A metal ion with 9 nuclei, in a field

An electron spin 1/2 has H = 300 Sᶻ + Σ A S·I (model values, MHz) with 1 × ¹⁹F (I = 1/2, A = 50), 1 × ¹⁴N (I = 1, A = 20), 6 × ¹⁹F (I = 1/2, A = 10) and 1 × ⁵⁹Co (I = 7/2, A = −60). Bound the lowest energy E at M = Sᶻ + Σ Iᶻ = −11/2, −1/2 and 5/2.

Bounds are rounded outwards (lower ones down, upper ones up), and the pieces' minima and the coefficients in Hψ/ψ are rounded down. Gains and percentages come from the printed bounds.

A star of bonds has no sign problem, so by Perron–Frobenius each group's total spin K is maximal in the lowest state, K = (1/2, 1, 3, 7/2). Give each a piece A S·K + βSᶻ − μm, with m = Sᶻ + Kᶻ. These sum to H − μM if Σβ = 300 + 3μ, and then E ≥ μM + the sum of their minima. Their lower Breit–Rabi levels are −A/4 − μm − ½√(A²(K+½)² + 2Aβm + β²), or AK/2 ± β/2 − μm in the stretched states m = ±(K+½). With μ = 0, β = (163, 82, 55, 0) gives E ≥ −97.749 − 53.125 − 44.334 − 105.000 = −300.208 at every M.

Barta's bound is E ≥ min Hψ/ψ for any ψ > 0, with the off-diagonal elements made negative. View a group as 2K qubits with n up, and take ψ = Π zⁿ. To the diagonal energy, flip-flops add −Σ|A|z(2K − n)/2 with the electron up, and −Σ|A|n/(2z) with it down.

M = −11/2. The basis state Sᶻ = −1/2, Kᶻ = (1/2, 1, −3, −7/2) gives E ≤ −(300 + 50×1/2 + 20×1 − 10×3 + 60×7/2)/2 = −262.5. With μ = −9.6 the minima are:
  A = 50, β = 181.3, at m = 0: −12.5 − ½√(50² + 181.3²) ≥ −106.535
  A = 20, β = 97.4, at m = −1/2: −5 − 4.8 − ½√(30² − 1948 + 97.4²) ≥ −55.732
  A = 10, β = 53, at m = −5/2: −2.5 − 24 − ½√(35² − 2650 + 53²) ≥ −45.102
  A = −60, β = −60.5, at m = −4 (stretched): −105 + 30.25 − 38.4 ≥ −113.150
So E ≥ −106.535 − 55.732 − 45.102 − 113.150 + 52.8 = −267.719. With z = (6.7, 6.4, 0.76, 0.72), Hψ/ψ is at least:
  electron up, Σn = 2: −252 + 192.5n₁ + 74n₂ + 8.8n₃ − 8.4n₄, least at (0, 0, 0, 2): −268.8
  electron down, Σn = 3: −217.5 − 28.732n₁ − 11.563n₂ − 11.579n₃ − 11.667n₄, least at (1, 0, 0, 2): −269.566
So E ≥ −269.566 by Barta. Diagonalizing 24 states certifies [−264.7619, −264.7618], with ⟨Kᶻ⟩ ≈ (0.49, 0.98, −2.98, −3.48).

M = −1/2. The basis state Sᶻ = −1/2, Kᶻ = (1/2, 1, 2, −7/2) gives E ≤ −(300 + 50×1/2 + 20×1 + 10×2 + 60×7/2)/2 = −287.5. With μ = −4.2 the minima are:
  A = 50, β = 155.4, at m = 0: −12.5 − ½√(50² + 155.4²) ≥ −94.123
  A = 20, β = 78, at m = 1/2: −5 + 2.1 − ½√(30² + 1560 + 78²) ≥ −49.117
  A = 10, β = 84, at m = 3/2: −2.5 + 6.3 − ½√(35² + 2520 + 84²) ≥ −48.164
  A = −60, β = −30, at m = −3: 15 − 12.6 − ½√(240² − 10800 + 30²) ≥ −106.802
So E ≥ −94.123 − 49.117 − 48.164 − 106.802 + 2.1 = −296.106. With z = (4.3, 4.3, 3.9, 1), Hψ/ψ is at least:
  electron up, Σn = 7: −303 + 132.5n₁ + 53n₂ + 24.5n₃, least at (0, 0, 0, 7): −303
  electron down, Σn = 8: −217.5 − 30.814n₁ − 12.326n₂ − 6.283n₃, least at (1, 2, 5, 0): −304.381
So E ≥ −304.381 by Barta. Diagonalizing 78 states certifies [−290.141, −290.140], with ⟨Kᶻ⟩ ≈ (0.49, 0.98, 2.00, −3.48).

M = 5/2. The basis state Sᶻ = −1/2, Kᶻ = (1/2, 1, 3, −3/2) gives E ≤ −(300 + 50×1/2 + 20×1 + 10×3 + 60×3/2)/2 = −232.5. With μ = 18 the minima are:
  A = 50, β = 74, at m = 0: −12.5 − ½√(50² + 74²) ≥ −57.155
  A = 20, β = 32, at m = 1/2: −5 − 9 − ½√(30² + 640 + 32²) ≥ −39.318
  A = 10, β = 11, at m = 5/2: −2.5 − 45 − ½√(35² + 550 + 11²) ≥ −69.272
  A = −60, β = 237, at m = −1: 15 + 18 − ½√(240² + 28440 + 237²) ≥ −155.554
So E ≥ −57.155 − 39.318 − 69.272 − 155.554 + 45 = −276.299. With z = (3.21, 3.97, 8.94, 2.66), Hψ/ψ is at least:
  electron up, Σn = 10: −768.95 + 105.25n₁ + 49.7n₂ + 49.7n₃ + 49.8n₄, least at (0, 2, 6, 2): −271.75
  electron down, Σn = 11: −217.5 − 32.789n₁ − 12.519n₂ − 5.56n₃ + 18.721n₄, least at (1, 2, 6, 2): −271.245
So E ≥ −271.75 by Barta. Diagonalizing 60 states certifies [−256.9033, −256.9032], with ⟨Kᶻ⟩ ≈ (0.48, 0.99, 2.98, −1.50).

Each bound's distance from the upper end of E's enclosure, relative to that end's gain below the basis state. The last two bounds optimize a log ψ that is quadratic in the n's:
M | gain | pieces | Barta | quadratic, lower | quadratic, upper
−11/2 | 2.2618 | 131% | 212% | −264.793 (1.4%) | −264.7603 (0.066%)
−1/2 | 2.64 | 226% | 539% | −290.77 (24%) | −290.127 (0.49%)
5/2 | 24.4032 | 79% | 61% | −259.26 (9.7%) | −256.8935 (0.040%)